Ising model on the half-garnet lattice, with J₁, J₂, W and h

The infinite half-garnet lattice has sites (3,0,−2), (2,1,0), (−2,3,0), (0,2,1), (1,0,2), (0,−2,3), repeated with periods (4,4,4), (4,−4,4) and (−4,4,4), with metric R² = x² + y² + z². Each site has a spin σ = ±1, and H = Σ J σᵢσⱼ + Σ W σᵢσⱼσₖ − Σ h σᵢ, counting each pair once, with couplings labelled by symmetry class. W acts on every image of the equilateral triangle (2,1,0), (0,2,1), (1,0,2) (2/3 per site).

class | R² | example | pairs per site
1 | 6 | (2,1,0) to (0,2,1) | 2
2 | 20 | (2,1,0) to (−2,3,0) | 2

Bound the ground-state energy per site, E₀, for (J₁, J₂, W, h) = (2, −2, −1, 3), (−3, 1, −1, 1) and (4, 2, 1, 1).

With spatial averages M = ⟨σ⟩, C = ⟨σᵢσⱼ⟩ and T = ⟨σᵢσⱼσₖ⟩, the energy per site is E = 2J₁C₁ + 2J₂C₂ + (2/3)WT − hM. An inequality that holds in every state of a small cluster can be averaged over all the cluster's symmetry images. That makes it a linear constraint on these moments in any configuration, periodic or not. Below, a, b, c, … are the values on a cluster's sites, in order, and brackets give the classes of their pairs. Each step adds a constraint that the last optimum violates, and minimizes E again. The steps were picked from a wider search, with the final certificate known.

For (2, −2, −1, 3), E = −3M + 4C₁ − 4C₂ − (2/3)T. Term by term, E ≥ −35/3 at the moments (M, C₁, C₂, T) = (1, −1, 1, 1).
On the pair a (2,1,0), b (0,2,1) [in class 1], L₁ = ⟨(1−a)(1−b)⟩ = 1 − 2M + C₁ ≥ 0. It was −2 at the last optimum; now linear programming gives E ≥ −26/3 at (0, −1, 1, 1).
On the equilateral triangle a (2,1,0), b (0,2,1), c (1,0,2) [all pairs in class 1], ⟨(a+b+c)²⟩ = 3 + 6C₁ ≥ 1, as the sum is odd, so L₂ = 1 + 3C₁ ≥ 0. It was −2; now E ≥ −7 at (1/3, −1/3, 1, 1).
On (2,1,0), (0,2,1), (1,0,2) [all pairs in class 1; abc in T], L₃ = ⟨(1−a)(1−b)(1−c)⟩ = 1 − 3M + 3C₁ − T ≥ 0. It was −2; now E ≥ −17/3 at (1/3, −1/3, 1, −1).
The certificate is E + 17/3 = (1/3)L₂ + L₃ + 4(1 − C₂) + (1/3)(1 + T), in which no term is negative. From above, a search of periodic cells suggests σ = −1 only where z ≡ 1 mod 2 (6-site cell). Per cell 8 of 12 and 0 of 12 pairs are antiparallel, which matches the optimum, so E₀ = −17/3.
Relative to the ordering energy (a uniformly random configuration’s energy minus this one’s), 17/3, the gap went 106%, 53%, 24%, 0, and dropping one constraint reopens it to 12% (L₂) or 24% (L₃). For general couplings the multipliers are (2J₁ − h)/3 on L₂, h/3 on L₃, −2J₂ on (1 − C₂) and (2W + h)/3 on (1 + T). Varying h alone, the proof holds for 2 ≤ h ≤ 4. Below 2 the structure is beaten by σ = +1 only where z ≡ 1 mod 2 (6-site cell), with moments (−1/3, −1/3, 1, 1).

For (−3, 1, −1, 1), E = −M − 6C₁ + 2C₂ − (2/3)T. With L₁ to L₃, E ≥ −29/3 at (1, 1, −1, 1).
On (2,1,0), (−2,3,0) [in class 2], L₄ = ⟨(1−a)(1−b)⟩ = 1 − 2M + C₂ ≥ 0. It was −2; now E ≥ −26/3 at (0, 1, −1, 1).
On (2,1,0), (−2,3,0), (0,2,1) [ac, bc in class 1; ab in 2], (a+b−c)² ≥ 1 gives L₅ = 1 − 2C₁ + C₂ ≥ 0. It was −2; now E ≥ −17/3 at (1, 1, 1, 1).
The certificate is E + 17/3 = (1/2)L₄ + (3/2)L₅ + 3(1 − C₁) + (2/3)(1 − T). Take σ = +1 everywhere. Per cell 0 of 12 and 0 of 12 pairs are antiparallel, which matches the optimum, so E₀ = −17/3.
Relative to the ordering energy, 17/3, the gap went 71%, 53%, 0, and dropping one constraint reopens it to 53% (L₅). Dropping just L₄ costs nothing. For general couplings the multipliers are h/2 on L₄, (4J₂ − h)/2 on L₅, h − 2J₁ − 4J₂ on (1 − C₁) and −2W/3 on (1 − T). Varying J₂ alone, the proof holds for 1/4 ≤ J₂ ≤ 7/4. Above 7/4 the structure is beaten by σ = −1 only where x + y − z ≡ 3 mod 4 (6-site cell), with moments (0, 0, −1, 1).

For (4, 2, 1, 1), E = −M + 8C₁ + 4C₂ + (2/3)T. With L₁ to L₅, E ≥ −22/3 at (0, −1/3, −1, −1).
On the sites of L₅, (a+b+c)² ≥ 1 gives L₆ = 1 + 2C₁ + C₂ ≥ 0. It was −2/3; now E ≥ −5 at (1/3, −1/3, −1/3, −1).
On a (−4,2,−1), b (−6,1,0), c (2,1,0), d (−2,3,0), e (−8,2,1), f (0,2,1), g (−7,0,2), k (1,0,2), l (−8,−2,3), m (0,−2,3), o (−2,−3,4), p (−6,−1,4), r (2,−1,4), s (−4,−2,5), add these lines, whose means follow the arrows:
  −2(g + k) − 3(b + c + e + f + l + m + p + r) − 4(a + d + o + s) → −44M
  2(ab + ad + df + mo + os + ps) + be + bg + cf + ck + eg + fk + gl + gp + km + kr + lp + mr → 24C₁
  2(ae + af + bd + cd + cr + el + ls + ms + op + or) → 20C₂
  beg + cfk + glp + kmr → 4T
Over 2¹⁴ states the least sum is −28, so L₇ = 7 − 11M + 6C₁ + 5C₂ + T ≥ 0. It was −4/3; now E ≥ −161/33 at (7/33, −1/3, −1/3, −1).
On the sites of L₃, L₈ = ⟨(1+a)(1+b)(1+c)⟩ = 1 + 3M + 3C₁ + T ≥ 0. It was −4/11; now E ≥ −101/21 at (1/7, −1/7, −5/7, −1).
The certificate is E + 101/21 = (23/7)L₆ + (1/7)L₇ + (4/21)L₈ + (1/3)(1 + T). Take σ = −1 only where x − y − z ≡ 3 mod 4 (6-site cell). Per cell 6 of 12 and 12 of 12 pairs are antiparallel, and the moments are (0, 0, −1, −1), so −101/21 ≤ E₀ ≤ −14/3. The gap, (1/7)·1 = 1/7, comes from L₇ = 1. The search did not close it.
Relative to the ordering energy, 14/3, the gap went 57%, 7.1%, 4.5%, 3.1%, and dropping one constraint widens it to 43% (L₆), 7.1% (L₇) or 4.5% (L₈).

The searches whose results were kept took 0.7 s.